Moment hierarchy for the spin-3/2 Heisenberg model on a bond-depleted simple cubic lattice, J = (1, 1, 1, 1)

Spins 3/2 sit on an infinite simple cubic lattice with 1/6 of its bonds removed. Its 3D cell has four sites (A1, A2, B, C), and A1(1,0,0) is A1 shifted by (1,0,0) cells. Each cell's ten bonds form four symmetry classes:
class 1, J₁ = 1: A1–A1(1,0,0), A1–A1(0,1,0), A2–A2(1,0,0), A2–A2(0,1,0) (making sheets)
class 2, J₂ = 1: B–B(1,0,0), B–B(0,1,0) (making sheets)
class 3, J₃ = 1: A1–B, A2–B(0,0,−1) (making three-site paths)
class 4, J₄ = 1: A1–C, A2–C (making three-site paths)
H = Σ J Sᵢ·Sⱼ counts each bond once, with ħ = 1. Bound the ground-state energy per site, e.

Bounds and proved ranges are rounded outwards (lower ends down, upper ends up), and a tiny safety margin can shift even round values. Gaps and percentages come from the printed numbers.

Let c₁, c₂, c₃, c₄ be the means of ⟨S·S⟩ over each class. Then e = c₁ + 0.5 c₂ + 0.5 c₃ + 0.5 c₄. Squares give a first bound. Their four-spin terms cancel by S×S = iS, and an unbonded pair is given its extreme S·S.
Let S be A1's spin, and L₁ the sum over A1(1,0,0), A1(−1,0,0), A1(0,1,0), A1(0,−1,0), L₃ the spin of B and L₄ the spin of C. For U = −5.8 S − 0.7 L₁ − 0.8 L₃ − 1.5 L₄ + iS×(0.5 L₁ + 0.6 L₃ + L₄) and V = 8.8 + S·(0.5 L₁ + 0.6 L₃ + L₄),
  0 ≤ U†·U + V² = 203.59 + 21.77 S·L₁ + 25.48 S·L₃ + 42.6 S·L₄ + 1.4275 L₁² + 3.37 L₁·L₃ + 5.85 L₁·L₄ + 1.99 L₃² + 6.9 L₃·L₄ + 6L₄².
On average S·L₁ = 4c₁, S·L₃ = c₃, S·L₄ = c₄, L₁² ≤ 42, L₁·L₃ ≤ 9, L₁·L₄ ≤ 9, L₃² = 3.75, L₃·L₄ ≤ 2.25 and L₄² = 3.75, so 87.08 c₁ + 25.48 c₃ + 42.6 c₄ ≥ −392.0125.
Let S be B's spin, and L₂ the sum over B(1,0,0), B(−1,0,0), B(0,1,0), B(0,−1,0) and L₃ the sum over A1, A2(0,0,1). For U = −9.5 S − 1.5 L₂ − 1.3 L₃ + iS×(L₂ + 0.8 L₃) and V = 14.2 + S·(L₂ + 0.8 L₃),
  0 ≤ U†·U + V² = 540.0775 + 71.9 S·L₂ + 59.9 S·L₃ + 6L₂² + 9.9 L₂·L₃ + 4.09 L₃².
On average S·L₂ = 4c₂, S·L₃ = 2c₃, L₂² ≤ 42, L₂·L₃ ≤ 18 and L₃² ≤ 12, so 287.6 c₂ + 119.8 c₃ ≥ −1019.3575.
Multiplying by 0.01148 and 0.001731 and adding gives e ≥ −6.26482 + R, with the remainder R = 0.00033 c₁ + 0.00217 c₂ + 0.00012 c₃ + 0.01096 c₄ (rounded away from zero). Since c₁ ≥ −15/4, c₂ ≥ −15/4, c₃ ≥ −15/4 and c₄ ≥ −15/4, R ≥ −0.05093. So e ≥ −6.3158.

Any state bounds e from above. These repeat a unit along the given cell vectors, perhaps with commuting or disjoint gates on top, so that interval arithmetic can evaluate them on the infinite lattice.
optimized unit | repeated by | e ≤
eight unentangled spins | (1,1,0) (1,−1,0) (0,0,1) | −5.625 + 10⁻⁶
eight spins with 20 commuting gates exp(−iθSᶻSᶻ), one a bond, in local axes | (1,1,0) (1,−1,0) (0,0,1) | −5.9802
two 8-site clusters | (2,0,0) (1,1,−1) (0,2,0) | −5.8145
two 8-site clusters joined by eight 2-site gates | (2,0,0) (1,1,−1) (0,2,0) | −5.9044

The matrix ⟨P†Q⟩ over any list of operators is positive semidefinite in every state. A ground state averaged over symmetries keeps its energy, so entries can be equated under translations and 16 point operations, and many vanish or coincide by spin symmetries and time reversal. Optimizing over the remaining entries, or moments, is a semidefinite program, whose dual certificate is verified in interval arithmetic. Lists are centred on A1, B and C, with 1 included, and reach is the sum of an operator's sites' distances from the centre, in bonds. For example, with A1, A1(1,0,0), B as sites 0 to 2, the matrix's real part, summed over components, includes
P \ Q | S₀ | S₁ | S₂ | iS₀×S₁ | iS₀×S₂
S₀ | 15/4 | c₁ | c₃ | −c₁ | −c₃
S₁ | c₁ | 15/4 | ⟨S₁·S₂⟩ | c₁ | 0
S₂ | c₃ | ⟨S₁·S₂⟩ | 15/4 | 0 | c₃
iS₀×S₁ | −c₁ | c₁ | 0 | 225/16 − c₁ − ⟨(S₀·S₁)²⟩ | (15/4)⟨S₁·S₂⟩ − Re⟨(S₀·S₁)(S₀·S₂)⟩
iS₀×S₂ | −c₃ | 0 | c₃ | (15/4)⟨S₁·S₂⟩ − Re⟨(S₀·S₁)(S₀·S₂)⟩ | 225/16 − c₃ − ⟨(S₀·S₂)²⟩

rung | operators added (how many at each centre) | moments | e ≥ | relative gap to −5.9802 | uncertified c₁, c₂, c₃, c₄ | seconds
1 | Sᵢ to reach 1 (7+7+3) | 13 | −9.3751 | 57% | −3.75, −3.75, −3.75, −3.75 | <0.1
2 | Sᵢ to reach 3 (63+63+43) | 120 | −9.3751 | 57% | −3.75, −3.75, −3.75, −3.75 | <0.1
3 | Sᵢ·Sⱼ on bonds to reach 3 (32+36+12) | 215 | −9.3751 | 57% | −3.75, −3.75, −3.75, −3.75 | 0.1
4 | Sᵢ×Sⱼ on bonds to reach 3 (32+36+12) | 372 | −6.1840 | 3.4% | −2.42, −2.45, −2.44, −2.63 | 0.4
5 | rank-2 SᵢSⱼ on bonds to reach 3 (32+36+12) | 372 | −6.1840 | 3.4% | −2.42, −2.45, −2.44, −2.63 | 0.5
6 | products of spins two steps apart to reach 2 (99+99+33) | 1058 | −6.0913 | 1.9% | −2.38, −2.42, −2.40, −2.60 | 2
7 | three-spin products to reach 2 (60+60+4) | 1331 | −6.0898 | 1.8% | −2.38, −2.42, −2.40, −2.60 | 3
8 | Sᵢ to reach 5 (231+231+195); Sᵢ×Sⱼ on bonds to reach 5 (98+106+62) | 4405 | −6.0615 | 1.4% | −2.37, −2.41, −2.39, −2.58 | 47
Rank 2 is the symmetric traceless part of the tensor product, and pairs two steps apart get all three products. Three-spin products live on connected triples, as Sᵢ(Sⱼ·Sₖ) and Sᵢ·(Sⱼ×Sₖ). The levels of a two-arm star require c₃ + c₄ ≥ −6, but rungs 1, 2 and 3 have −7.50, −7.50 and −7.50. Rung 4 has −5.07.

Starting from rung 7's −6.0898, each group of operators is either dropped or extended by one shell, and the extensions' gains were used to choose rung 8:
operators | e ≥ if dropped | next reach (how many) | moments | e ≥ if extended
Sᵢ | −6.2529 | 4 (129+129+101) | 2177 | −6.0705
Sᵢ·Sⱼ on bonds | −6.1122 | 5 (98+106+62) | 1833 | −6.0895
Sᵢ×Sⱼ on bonds | −6.1650 | 5 (98+106+62) | 2311 | −6.0723
rank-2 SᵢSⱼ on bonds | −6.0898 | 5 (98+106+62) | 2813 | −6.0898
products of spins two steps apart | −6.1326 | not run | – | –
three-spin products | −6.0913 | 3 (164+180+44) | 2740 | −6.0877
Dropping Sᵢ costs most, 0.1631 or 149% of that rung's gap. Of the extensions that were run, that of Sᵢ gains most, 0.0193 or 18% of that rung's gap. Adding Sᵢ×Sⱼ on bonds gained 3.1911 at first, but only 0.0752 of that is lost by dropping them now.

Rung 8 raises the −6.3158 worked out above to −6.0615, with a separate certificate that isn't printed. So −6.0615 ≤ e ≤ −5.9802, which is 0.3552 to 0.4365 below the unentangled state's −5.625. Quantum Monte Carlo on 1600 sites at temperature 1/20 gives an uncertified −6.0301 ± 0.0013, 39% of the way from the lower bound to the upper. Minimizing and maximizing a mean under rung 7 and e ≤ −5.9802 bounds it too.
symmetry-averaged mean | rung 8, uncertified | best trial state | proved range
c₁ | −2.370 | −2.348 | −2.491 to −2.152
c₂ | −2.410 | −2.379 | −2.518 to −2.148
c₃ | −2.394 | −2.363 | not run
c₄ | −2.578 | −2.522 | −2.852 to −2.190
S·S on A1–B(1,0,0) (2 steps) | 2.125 | not run | 1.845 to 2.238
S·S on A1–C(1,0,0) (2 steps) | 2.139 | not run | 1.788 to 2.244
S·S on A1–B(1,1,0) (3 steps) | −2.099 | not run | −2.353 to −1.714
S·S on A1–C(1,1,0) (3 steps) | −2.123 | not run | not run
S·S on A1–A2(1,1,0) (4 steps) | 2.061 | not run | not run

At other values of the spin S, rung 7 and a state with commuting gates, its repeating unit and angles chosen afresh for each row, give these bounds, beside the rung's uncertified means, all divided by S²:
S | e/S² ≥ | e/S² ≤ | relative gap | c₁ | c₂ | c₃ | c₄ | S·S on A1–B(1,0,0)
1/2 | −3.1695 | −3.0047 | 5.5% | −1.16 | −1.25 | −1.21 | −1.56 | 0.84
1 | −2.8163 | −2.7406 | 2.8% | −1.08 | −1.12 | −1.10 | −1.24 | 0.93
2 | −2.6533 | −2.6174 | 1.4% | −1.04 | −1.06 | −1.05 | −1.11 | 0.96
5/2 | −2.6219 | −2.5935 | 1.1% | −1.03 | −1.05 | −1.04 | −1.09 | 0.97
3 | −2.6012 | −2.5776 | 0.92% | −1.03 | −1.04 | −1.03 | −1.07 | 0.98